He₂³⁺ along a magnetic field of 4.7e7 T

Nuclei of charges 2 and 2 are fixed on the z axis at −0.15 and 0.15, at distances r₁ and r₂ from the electron. In atomic units the nonrelativistic electron has H = ½(p + A)² − 100 − 2/r₁ − 2/r₂, with A = 100(−y, x, 0), so B = 200, and the lowest Landau level is at 0. In the 3D continuum, enclose E, the lowest level with L_z = −3.

Bounds, including those on constants and percentages, are rounded outwards (lower ones down, upper ones up), as are the least and greatest depths. Gaps and percentages come from the printed numbers.

A share 0.049 of p²/2 holds the united charge's level n = 4 at −0.5/0.049, and lowers the Landau level by 400(1 − √0.951) ≈ 9.92, so E ≥ −20.2.

The Landau level n costs 200n. Let Vₙ(z) be the attraction's element between levels 0 and n. A unit charge at the origin has V₀ = 10·[(15 − 18ζ² + 12ζ⁴ − 8ζ⁶)g + 30ζ − 16ζ³ + 8ζ⁵]/48, with ζ = 10·|z| and g = √π exp(ζ²) erfc ζ. That peaks at (5/16)√(100π) ≤ 5.54, where (Vₙ/V₀)² = 1/16, 9/640 and 5/1024 for n = 1, 2, 3, and falls as 1/|z| − 0.02/|z|³. On n ≥ 1, a computed matrix norm gives 1/r ≤ 0.43n√B, so the attraction uses at most 4·0.43/√200 ≤ 0.13 of those levels' cost. Completing the square on them puts E between the lowest levels of the 1D wells V₀ (of all the nuclei) and
  W = V₀ + Y/0.87,  Y = Σ Vₙχₙ over all n ≥ 1.
Freezing z gives χₙ = Vₙ/(200n), and Schur's test allows the smoothed χₙ = (200n + ½p_z²)⁻¹Vₙ. The table's Y is summed from unrounded Vₙ.
z | axial attraction | V₀ | V₁ | V₂ | frozen Y | smoothed Y
0 | 26.7 | 16.6 | 2.43 | 0.71 | 0.031 | 0.033
0.15 | ∞ | 16.7 | 3.17 | 1.4 | 0.057 | 0.050
0.2 | 45.7 | 15.6 | 2.71 | 1.1 | 0.040 | 0.037
0.25 | 25.0 | 14.0 | 1.98 | 0.66 | 0.021 | 0.021
0.35 | 14.0 | 10.9 | 0.947 | 0.20 | 0.0046 | 0.0052
0.55 | 7.86 | 7.24 | 0.263 | 0.024 | 3.5e-4 | 3.9e-4
1.15 | 3.54 | 3.48 | 0.0273 | 5.3e-4 | 3.7e-6 | 3.8e-6
4.15 | 0.965 | 0.964 | 5.62e-4 | 7.8e-7 | 1.6e-9 | 1.6e-9

The nodes of u″ = −q²u, q² = 2(depth + ε), count the levels below ε. Take ε = −13.1 with the frozen W's greatest depth in each step, and ε = −12 with V₀'s least. Start from u′(0) = 0, by symmetry, and carry q and u′/u unrounded.
z | greatest | q | final u′/u | least | q | final u′/u
0 to 0.09 | 17 | 2.79 | −0.717 | 16.5 | 3.00 | −0.830
0.09 to 0.16 | 17 | 2.79 | −1.34 | 16.5 | 3.00 | −1.56
0.16 to 0.2 | 16.6 | 2.65 | −1.71 | 15.5 | 2.65 | −1.97
0.2 to 0.23 | 15.7 | 2.28 | −1.97 | 14.6 | 2.28 | −2.26
0.23 to 0.26 | 14.7 | 1.79 | −2.19 | 13.6 | 1.79 | −2.52
0.26 to 0.3 | 13.7 | 1.10 | −2.46 | 12.3 | 0.775 | −2.83
0.3 to 0.35 | 12.4 | 1.18i | −2.72 | 10.9 | 1.48i | −3.17
0.35 to 0.4 | 11 | 2.05i | −2.91 | 9.75 | 2.12i | −3.50
0.4 to 0.48 | 9.78 | 2.58i | −3.09 | 8.22 | 2.75i | −4.01
0.48 to 0.61 | 8.25 | 3.11i | −3.07 | 6.53 | 3.31i | −5.25
Beyond 0.61 the depths 6.55 and 0 add a node if u′/u < −3.62 and −4.90. With 0 and 1 nodes in z > 0, −13.1 ≤ E ≤ −12.

With fine steps, and χ₁ to χ_N smoothed and used in the trial f(z)(|0⟩ + Σχₙ|n⟩):
N | lower | upper | gap/binding | seconds
0 | −12.614 | −12.577 | 0.29% | 0.4
1 | −12.6127 | −12.6031 | 0.076% | 0.4
3 | −12.6126 | −12.6053 | 0.058% | 0.5
10 | −12.6126 | −12.6055 | 0.056% | 0.4
Relative gaps use the electron's binding energy at the best upper bound, 12.6055, or about 343 eV. The adiabatic approximation, which keeps V₀ alone, has its level between −12.5782 and −12.5777. So the fine steps account for a gap of at most 0.0040%, and that approximation misses between 0.21% and 0.28% of the binding. The binding energy is overstated 1.60 times by the shared kinetic energy.

The adiabatic state has ⟨V₀⟩ ≈ 14.5 and √⟨z²⟩ ≈ 0.259 (uncertified), and rms distance from the axis √(8/200) ≈ 0.200.

At spacing R the nuclei repel with 4/R:
R | E from | to | total from | to
0.075 | −13.711 | −13.698 | 39.622 | 39.636
0.15 | −13.451 | −13.440 | 13.215 | 13.227
0.225 | −13.069 | −13.059 | 4.708 | 4.719
0.3 | −12.613 | −12.605 | 0.720 | 0.729
0.45 | −11.632 | −11.626 | −2.744 | −2.737
0.6 | −10.702 | −10.698 | −4.036 | −4.031
1.2 | −8.237 | −8.234 | −4.904 | −4.900
These points don't bracket a minimum. A lone He⁺ with L_z = −3 has its lowest level between −5.949 and −5.947, below every total here.